Bounds on the addition energy of an 11-site piece of the triangular lattice in the extended Hubbard model

The sites, with one orbital each, lie on a triangular grid:

 1   2   3   4   5   6
   7       8   9      10  11

The 14 nearest-neighbour bonds are 1–2–3–4–5–6, 8–9, 10–11, 1–7, 2–7, 3–8, 4–8, 4–9, 5–9 and 6–10. The Hamiltonian is H = −t Σ hᵢⱼ + U Σ nᵢ↑nᵢ↓ + V Σ (nᵢ − 1)(nⱼ − 1), where hᵢⱼ = Σσ (c†ᵢσ cⱼσ + h.c.) hops along a bond. Here t = −1, U = 2 and V = 0.5 on the bonds, so energies are in units of |t|.

E(N) is the lowest energy of this finite lattice model with N electrons and any spin. We bound Δ = E(7) + E(5) − 2E(6).

Bounds are rounded outwards (lower ones down, upper ones up). Differences and percentages come from the printed numbers.

The one-electron levels are −1.9165, −1.8964, −1.2789, −1 (twice), −0.5199, 0.1048, 0.7883, 1.5512, 2.1172 and 3.0502, so six free electrons close a shell below a gap of 0.2789. The interaction alone is least for occupations such as 01011001010, 11011001010 and 11111001010, with 5, 6 and 7 electrons.

energy | N = 5 | N = 6 | N = 7 | second difference
free electrons | −8.9047 | −10.1836 | −11.1836 | 0.2789
least interaction energy | 0.5 | 0 | 0 | 0.5
best determinant found (upper bounds) | −6.384 | −7.968 | −9.192 | 0.360
Lanczos vector (upper bounds) | −6.647 | −8.222 | −9.481 | 0.316

The Lanczos vectors have spins 1/2, 0 and 1/2. To prove Δ > 0, lower bounds on E(5) and E(7) must add up to more than 2×(−8.222) = −16.444. For each N we minimize ⟨H⟩ over moments for which ⟨A†B⟩ is a positive semidefinite matrix and ⟨A†(Σnᵢ − N)⟩ = 0, averaging over the symmetry (1↔7), and verify the dual solution in interval arithmetic. For N = 5 and 7 every multiplet has a member with total Sᶻ = ½, so that is fixed too. At odd N, operators that lead to an impossible sector are set to annihilate the state. Rung 0 draws A and B from 1, cᵢσ, nᵢ, nᵢ↑nᵢ↓, cᵢ↑cᵢ↓ and the spins Sᵢ, and each later rung adds a family, all together with adjoints, spin-rotated images and i ↔ j.

rung | added | most moments | seconds | E(5) ≥ | E(6) ≥ | E(7) ≥ | Δ ≥ | Δ ≤
0 | – | 625 | 0.6 | −8.069 | −9.796 | −11.320 | −2.945 | 3.464
1 | nᵢ↓cᵢ↑ on the 11 sites | 899 | 1 | −7.681 | −9.387 | −10.765 | −2.002 | 2.646
2 | c†ᵢσ cⱼσ′ and cᵢσ cⱼσ′ on the 14 bonds | 2899 | 21 | −6.887 | −8.561 | −9.943 | −0.386 | 0.994
3 | Sᶻᵢcⱼ↑ + S⁻ᵢcⱼ↓ on the 14 bonds | 4116 | 51 | −6.820 | −8.475 | −9.828 | −0.204 | 0.822

No rung decides the sign of Δ, which the trial states put at 0.316. The last brackets on the three energies are 0.173, 0.253 and 0.347 wide, which makes that on Δ 1.026 wide, or 325% of the trial states' |Δ|.

Rung 2 gives these bounds when it is told less about the sector.

rung 2 with | E(5) ≥ | E(6) ≥ | E(7) ≥ | Δ ≥ | Δ ≤
no condition on Sᶻ | −6.964 | −8.561 | −9.956 | −0.476 | 0.994
only ⟨Σnᵢ⟩ = N | −6.964 | −8.568 | −9.957 | −0.477 | 1.008

These are some of the last rung's uncertified moments, with the symmetry-averaged trial states' in brackets.

moment | N = 5 | N = 6 | N = 7
⟨n₁⟩ | 0.127 (0.103) | 0.479 (0.561) | 0.608 (0.584)
⟨n₂⟩ | 0.706 (0.709) | 0.619 (0.543) | 0.707 (0.636)
⟨n₃⟩ | 0.583 (0.591) | 0.644 (0.662) | 0.677 (0.674)
⟨n₄⟩ | 0.651 (0.618) | 0.699 (0.683) | 0.792 (0.673)
⟨n₅⟩ | 0.636 (0.686) | 0.663 (0.694) | 0.702 (0.702)
⟨n₆⟩ | 0.439 (0.420) | 0.485 (0.447) | 0.575 (0.626)
⟨n₈⟩ | 0.527 (0.564) | 0.565 (0.563) | 0.642 (0.713)
Σ⟨nᵢ↑nᵢ↓⟩ | 0.276 (0.355) | 0.333 (0.381) | 0.471 (0.600)

Around other electron numbers, rung 2 gives:

N | E(N) ≥ | E(N) ≤ | Δ ≥ | trial Δ | Δ ≤
2 | 0.338 | 0.358 | – | – | –
3 | −2.471 | −2.350 | 0.029 | 0.224 | 0.466
4 | −5.009 | −4.834 | 0.310 | 0.671 | 1.021
5 | −6.887 | −6.647 | −0.276 | 0.238 | 0.718
6 | −8.561 | −8.222 | −0.386 | 0.316 | 0.994
7 | −9.943 | −9.481 | −0.516 | 0.254 | 1.178
8 | −10.917 | −10.486 | −0.308 | 0.650 | 1.512
9 | −11.337 | −10.841 | −0.637 | 0.413 | 1.405
10 | −11.402 | −10.783 | – | – | –